Rydberg blockade on a 19-site patch of the triangular lattice, at detuning Δ = 1

19 atoms sit on a triangular grid of spacing 1 (dots are empty):
 1   2   3   .   .
   4   5   6   7
 8   9  10  11  12
  13  14  15  16
17  18  19   .   .
A radius of 1.3 blockades 40 pairs. No such pair may be doubly excited. In units of half the Rabi frequency, H = −Σ σˣᵢ − Δk on the allowed configurations, where k counts excited atoms and Δ = 1. Bound the lowest energy E₀.

Bounds, including those on Hψ/ψ, ⟨k⟩ and the cliques' levels, are rounded outwards (lower ones down, upper ones up). Widths come from the printed bounds.

Keeping the blockade only inside the cliques {1,2,4}, {3,5,6}, {7}, {8}, {9,10,14}, {11,12,16}, {13,17,18}, {15,19} enlarges the space, which can only lower the energy. Each clique is then a superatom whose drive grows as √size, with lowest level −(1 + √(1 + 4×3))/2 > −2.303, −(1 + √(1 + 4×2))/2 = −2 and −(1 + √(1 + 4×1))/2 > −1.619, so E₀ ≥ −5×2.303 − 2 − 2×1.619 = −16.753.

Off-diagonal elements are ≤ 0, so E₀ ≥ min Hψ/ψ for any ψ > 0 (Barta). The N(k) configurations with k excitations leave at most F(k) atoms free to be excited. Take ψ = 0.89ᵏ. Then Hψ/ψ (last column) is lowest for an excited set that leaves the most free:
k | N | such a set | its free atoms | F | −k/0.89 − k − 0.89F ≥
0 | 1 | {} | {1…19} | 19 | −16.91
1 | 19 | {1} | {3,5…19} | 16 | −16.37
2 | 131 | {1,3} | {7…19} | 13 | −15.82
3 | 414 | {1,8,17} | {3,5,6,7,10,11,12,14,15,16,19} | 11 | −16.17
4 | 627 | {1,3,7,16} | {8,9,10,13,14,17,18,19} | 8 | −15.62
5 | 448 | {1,3,7,8,16} | {10,14,17,18,19} | 5 | −15.07
6 | 141 | {1,3,7,8,10,16} | {17,18,19} | 3 | −15.42
7 | 18 | {1,3,7,8,10,16,17} | {19} | 1 | −15.76
8 | 1 | {1,3,7,8,10,16,17,19} | {} | 0 | −16.99
So this ψ gives E₀ ≥ −16.99. From above, ψ = 0.9ᵏ weights the rows by N×0.81ᵏ ≈ 1, 15.4, 85.9, 220, 270, 156, 39.8, 4.12, 0.185. The unrounded weights give ⟨k⟩ ≥ 3.756, so E₀ ≤ −(1 + 2/0.9)⟨k⟩ ≤ −12.10.

Now let ψ be any function of k. Barta gives E₀ ≥ −15.52 if every ratio r(k) = ψ(k+1)/ψ(k) has F(k)r(k) ≤ 15.52 − k − k/r(k−1). Rounding each down:
  r(0) = 15.52/19 → 0.816
  r(1) = (15.52 − 1 − 1/0.816)/16 → 0.83
  r(2) = (15.52 − 2 − 2/0.83)/13 → 0.854
  r(3) = (15.52 − 3 − 3/0.854)/11 → 0.818
  r(4) = (15.52 − 4 − 4/0.818)/8 → 0.828
  r(5) = (15.52 − 5 − 5/0.828)/5 → 0.896
  r(6) = (15.52 − 6 − 6/0.896)/3 → 0.941
  r(7) = (15.52 − 7 − 7/0.941)/1 → 1.081
and finally 15.52 − 8 − 8/1.081 ≈ 0.12 ≥ 0. This is a tridiagonal eigenproblem with squared off-diagonals (k+1)F(k) = 19, 32, 39, 44, 40, 30, 21, 8. Rayleigh's upper bound replaces F(k) by its mean (k+1)N(k+1)/N(k), giving 19, 2²×131/19 ≈ 27.6, 3²×414/131 ≈ 28.4, 4²×627/414 ≈ 24.2, 5²×448/627 ≈ 17.9, 6²×141/448 ≈ 11.3, 7²×18/141 ≈ 6.26, 8²×1/18 ≈ 3.56.

Or each excited atom brings its own factor:
atoms | neighbours | factor | true occupation ≈
1, 17 | 1: {2,4} | 1.09 | 0.63
3, 19 | 3: {2,5,6} | 1.09 | 0.60
7, 16 | 7: {6,11,12} | 1.16 | 0.65
8 | 8: {4,9,13} | 1.09 | 0.59
12 | 12: {7,11,16} | 0.65 | 0.03
2, 18 | 2: {1,3,4,5} | 0.65 | 0.02
4, 13 | 4: {1,2,5,8,9} | 0.53 | 0.03
6, 15 | 6: {3,5,7,10,11} | 0.65 | 0.01
5, 14 | 5: {2,3,4,6,9,10} | 0.53 | 0.03
9 | 9: {4,5,8,10,13,14} | 0.65 | 0.03
10 | 10: {5,6,9,11,14,15} | 1.09 | 0.54
11 | 11: {6,7,10,12,15,16} | 0.37 | 0.01
Of the 1800 configurations, none is worse than the first of these three:
  {3,4,7,10,13,16,19} excited, none free: −7 − 3/1.09 − 2/0.53 − 2/1.16 ≥ −15.251
  {1,5,7,8,14,16,17} excited, none free: −7 − 3/1.09 − 2/0.53 − 2/1.16 ≥ −15.251
  none excited, all free: −6×1.09 − 6×0.65 − 4×0.53 − 2×1.16 − 0.37 ≥ −15.250
So E₀ ≥ −15.251, against −16.99 with one factor.

Barta's and Rayleigh's bounds, each optimized separately, with parameters counted after symmetry and widths relative to the 5.3372 that driving provably gains below −8:
  ψ(k), from the two tridiagonal eigenvalues (8 parameters): [−15.5150, −12.2148], 62%
  a factor per excited atom (12 parameters, 0.1 s): [−15.2396, −13.3073], 36%
  × a function of k (19 parameters): [−14.4126, −13.3157], 21%
  × a factor per free atom (30 parameters, 0.3 s): [−13.5602, −13.3347], 4.2%
  × pair factors at distance 2 in the blockade graph (56 parameters, 0.6 s): [−13.4262, −13.3360], 1.7%
  eigenvector (all 1800 configurations): [−13.3373, −13.3372]

Elsewhere ψ(k) gives [−4.10, −3.80] at Δ = −4, [−11.44, −9.09] at Δ = 0, [−20.79, −17.75] at Δ = 2 and [−160.41, −160.17] at Δ = 20. For large Δ the ends approach −8Δ − 8/Δ and −8Δ − 3.56/Δ.